Stretching zero-point energy of iododisilane

Consider the 7 bonds of iododisilane (SMILES [SiH3][SiH2]I), leaving out all other motion: 1 is Si–I (2.488 Å, a = 1.3 Å⁻¹); 2 is Si–Si (2.355 Å, a = 1.2 Å⁻¹); 3 and 4 are Si–H (1.491 Å, a = 1.48 Å⁻¹); 5 and 6 are Si–H (1.491 Å, a = 1.46 Å⁻¹); 7 is Si–H (1.494 Å, a = 1.47 Å⁻¹). With Δrᵢ a bond's extension and aᵢ its Morse parameter, let xᵢ = aᵢΔrᵢ ∈ ℝ, pᵢ = −i∂/∂xᵢ and yᵢ = 1 − exp(−xᵢ). Wilson's kinetic matrix and B3LYP/def2-SVP force constants, rounded and without couplings under 0.4%, give symmetric matrices g and f. In cm⁻¹, H = p·gp + y·fy, with

p·gp = 1.24p₁² + 1.74p₂² + 38(p₃² + p₄²) + 36.9(p₅² + p₆²) + 37.4p₇² − 0.61p₁p₂ − 0.7(p₁p₃ + p₁p₄ + p₂p₅ + p₂p₆) − 0.8(p₂p₃ + p₂p₄) − 0.71p₂p₇ − 0.85p₃p₄ − 0.87p₅p₆ − 0.86(p₅p₇ + p₆p₇),
y·fy = 25800y₁² + 28800y₂² + 32700(y₃² + y₄²) + 33900(y₅² + y₆²) + 32800y₇² + 910y₁y₂ + 610(y₁y₃ + y₁y₄) + 300(y₁y₅ + y₁y₆) + 420(y₂y₃ + y₂y₄) + 460(y₂y₅ + y₂y₆) + 730y₂y₇ + 410y₃y₄ + 500(y₅y₆ + y₅y₇ + y₆y₇).

Bound its lowest eigenvalue E. All claims are about this model, not about experiment.

Bounds, including any figure marked "at least", are rounded outwards (lower ones down, upper ones up); within lower bounds, ε and d·η/2 are rounded up, and the bonds' energies down. The percentages below come from the printed numbers.

Uncoupled, each bond would be a Morse oscillator with energy √(gᵢᵢfᵢᵢ) − gᵢᵢ/4, in all 178.553 + 223.422 + 2·1105.220 + 2·1109.216 + 1098.224 = 5929.071. Since |2gᵢⱼpᵢpⱼ| ≤ ε(gᵢᵢpᵢ² + gⱼⱼpⱼ²) for ε = |gᵢⱼ|/√(gᵢᵢgⱼⱼ), and likewise for f, paying for the cross terms leaves the shares (0.69, 0.559, 0.887, 0.887, 0.932, 0.932, 0.931) of the gᵢᵢ and (0.949, 0.941, 0.975, 0.975, 0.97, 0.97, 0.972) of the fᵢᵢ. So E ≥ 144.52 + 162.11 + 2·1028.21 + 2·1054.82 + 1044.9 = 5517.59, and with one quantum in bond 1 the next level is at least 5805.35.

Completing a square with any vector field F(x) gives p·gp ≥ div F − F·g⁻¹F. Take F = N(y − η) for a matrix N with diagonal d, so that div F = Σdᵢ(1 − yᵢ), and put η = f⁻¹d/2. What remains is a quadratic form, and

E ≥ tr N − d·η/2 whenever f − Nᵀg⁻¹N ⪰ 0.

For N = diag(137.8, 153.9, 1085.7, 1085.7, 1101.7, 1101.7, 1090.9) that matrix has the pivots 9660, 13600, 1190, 853, 758, 564, 8.80, and E ≥ 5757.4 − 44.71. The choice N = √(gf) makes the matrix vanish. Its trace is half the sum of the harmonic frequencies 338.9, 457.8, 2212.4, 2223.6, 2233.9, 2234.8, 2241.7, which before their rounding is at least 5971.5713. It has d = (176.87, 221.51, 1114.59, 1114.59, 1118.30, 1118.30, 1107.42) and η = (0.00279, 0.00309, 0.0169, 0.0169, 0.0162, 0.0162, 0.0166), whose unrounded values give d·η/2 ≤ 46.7435.

From above, take the product of exp(−bᵢ(1 − mᵢ)xᵢ + bᵢyᵢ), with b = (144.2, 128.7, 29.33, 29.33, 30.31, 30.31, 29.61) and means ⟨y⟩ = m = (0.00282, 0.00313, 0.0169, 0.0169, 0.0162, 0.0162, 0.0166). Its energy is 2941.31 (kinetic) + 2941.80 (variances) + 46.74 (m·fm). Ritz's method multiplies it by polynomials in y. Each distance below is to the best opposite bound, 5924.8278 or 5924.8371, relative to the anharmonic correction 46.7435.

method | bound | distance | time
N diagonal | ≥ 5712.69 | 454% | 30 ms
N on bonds that meet (31 entries) | ≥ 5923.7 | 2.4% | 50 ms
N full (49 entries) | ≥ 5924.8278 | 0.020% | 30 ms
degree 0 (1 function) | ≤ 5929.9 | 11% | 50 ms
degree 2 (36 functions) | ≤ 5924.920 | 0.20% | 60 ms
degree 4 (330 functions) | ≤ 5924.839 | 0.024% | 90 ms
degree 6 (1716 functions) | ≤ 5924.8371 | 0.020% | 200 ms

Temple's inequality cannot start, since 5805.35 is 119 below the trial energy. So 5924.8278 ≤ E ≤ 5924.8371 for iododisilane, and the uncoupled value is too high by at least 4.2.

Forcing some entries of N to zero, and maximizing its trace again, shows what the 5 kinds of pair with the largest |NᵢⱼNⱼᵢ| are worth; the loss is the fall in the lower bound. Couplings are relative to the geometric mean of the diagonal, and the correlation of the y's is the Ritz state's.

pairs | bonds | in g | in f | correlation | loss
(1,2) | Si–I, Si–Si | −0.208 | 0.017 | −0.115 | 39
(2,3) (2,4) | Si–Si, Si–H | −0.049 | 0.007 | −0.021 | 29
(2,7) | Si–Si, Si–H | −0.044 | 0.012 | −0.021 | 14
(1,3) (1,4) | Si–I, Si–H | −0.051 | 0.011 | −0.021 | 25
(2,5) (2,6) | Si–Si, Si–H | −0.044 | 0.007 | −0.019 | 24

For other masses, recalculate the full N, and the Ritz value at degree 6 with b and m adapted to the new g. A deuteron on bond 3 makes g₃₃ = 19.69 and 5616.5570 ≤ E ≤ 5616.5671. A deuteron on bond 5 makes g₅₅ = 19.09 and 5614.9767 ≤ E ≤ 5614.9864. A deuteron on bond 7 makes g₇₇ = 19.34 and 5617.8990 ≤ E ≤ 5617.9086. In this model deuterium therefore prefers bond 5 (Si–H), by at least 1.5 cm⁻¹.

Gaps and ratios use the printed bounds unless stated. Intermediate decimals and uncertified values are each rounded from full precision. The final lower bound is that of the full N, kept to eight decimals.